Barta's bound for the Heisenberg model on a 16-site fragment of the honeycomb lattice

For 16 spins 1/2, H = Σ Sᵢ·Sⱼ over 18 bonds: 1–2, 1–4, 2–5, 3–6, 4–7, 5–6, 5–8, 6–9, 7–8, 7–11, 8–12, 9–10, 9–13, 11–14, 12–13, 12–15, 13–16, 14–15. Bound the lowest energy E with total Sᶻ = 0, and the step from E to the lowest energy with Sᶻ = 1.

Bounds are rounded outwards (lower ones down, upper ones up) unless marked “about”. Errors and the step's range come from the printed bounds.

Rotating the sublattice {1,3,5,7,9,12,14,16} by π about z (Marshall) makes every exchange element −1/2, so E ≥ min Hψ/ψ for any ψ > 0 on the 12,870 configurations with 8 spins down. By Lieb–Mattis the ground state has spin (8 − 8)/2 = 0, so E is its energy. If a counts antiparallel bonds, ψ = 1 has Hψ/ψ = 4.5 − a. As a is at most 18 and averages 18×2×8×8/(16×15) = 48/5, −13.5 ≤ E ≤ −5.100.

Take ψ = tᵃ with t = 1.35. Exchanging an antiparallel bond's spins adds −½t^(the change in a) to the diagonal energy. The worst configuration at each a:
a | configurations | down spins of the worst | Hψ/ψ
18 | 2 | {2,4,6,8,10,11,13,15} | −4.5 − ½(7t⁻² + 4t⁻³ + 7t⁻⁴) ≥ −8.288
16 | 24 | {1,3,5,7,10,12,13,14} | −3.5 − ½(4 + t⁻¹ + 6t⁻² + 3t⁻³ + 2t⁻⁴) ≥ −8.428
15 | 76 | {1,3,5,7,9,11,13,15} | −3 − ½(5 + 2t⁻¹ + 6t⁻² + t⁻³ + t⁻⁴) ≥ −8.241
14 | 222 | {2,4,5,6,10,11,13,15} | −2.5 − ½(t⁴ + 2 + 3t⁻¹ + 7t⁻² + t⁻⁴) ≥ −8.343
13 | 720 | {2,4,6,7,9,12,13,14} | −2 − ½(2t² + 5 + 3t⁻¹ + 3t⁻²) ≥ −8.257
12 | 1204 | {2,4,5,6,9,11,13,15} | −1.5 − ½(t⁴ + 2t² + 3 + 3t⁻¹ + 3t⁻²) ≥ −8.418
11 | 2052 | {1,2,3,7,9,11,12,13} | −1 − ½(t³ + 2t² + t + 6 + t⁻¹) ≥ −8.099
10 | 2430 | {1,3,7,8,9,11,12,13} | −0.5 − ½(t⁴ + t³ + 2t² + t + 4 + t⁻²) ≥ −8.163
9 | 2196 | {1,3,4,6,9,12,13,14} | −½(t⁴ + t³ + 4t² + 1 + t⁻¹ + t⁻²) ≥ −7.681
8 | 1922 | {1,2,5,6,9,11,13,14} | 0.5 − ½(t⁴ + t³ + 5t² + 1) ≥ −7.448
7 | 1232 | {1,3,4,7,8,10,12,15} | 1 − ½(2t⁴ + t³ + 4t²) ≥ −7.197
6 | 546 | {1,2,5,8,10,12,14,15} | 1.5 − ½(3t⁴ + 3t²) ≥ −6.217
5 | 196 | {1,3,4,6,7,9,10,11} | 2 − ½(3t⁴ + 2t²) ≥ −4.805
4 | 40 | {1,2,4,5,7,8,12,15} | 2.5 − ½(2t⁴ + t³ + t²) ≥ −2.963
3 | 8 | {1…8} | 3 − ½(2t⁴ + t³) ≥ −1.552
So E ≥ −8.428. Raising t worsens the row a = 12, and lowering it a = 16. Numerically, those values of a hold 12% and 17% of the true state's weight.

For comparison, H is the sum of the stars of 1, 2 and 3 bonds around {1,3,5,7,9,12,14,16}, with the minima −(1 + 2)/4, −(2 + 2)/4 and −(3 + 2)/4, so E ≥ −2×0.75 − 2×1 − 4×1.25 = −8.5.

The eigenvector certifies −7.47566 ≤ E ≤ −7.47565. Barta's and Rayleigh's bounds, each optimized, with parameters counted after symmetry and errors relative to that upper end:
  tᵃ (1 parameter): −8.423 (13%) and −7.041 (5.8%)
  a factor per bond (10 parameters, 0.2 s): −8.016 (7.2%) and −7.240 (3.2%)
  + pairs at distance 2 (25 parameters, 0.2 s): −7.928 (6.1%) and −7.321 (2.1%)
  + all pairs (56 parameters, 1 s): −7.726 (3.3%) and −7.431 (0.60%)
Rayleigh's best t is about 1.576, and at its unrounded value Barta's bound is about −12.1.

With 7 spins down, such functions give [−7.475, −7.076]. So by them alone the singlet–triplet gap lies between −7.475 + 7.431 = −0.044 and −7.076 + 7.726 = 0.65, which doesn't even show its sign. That sector's eigenvector certifies [−7.11431, −7.11430], and the two eigenvectors narrow the difference to [0.36134, 0.36136].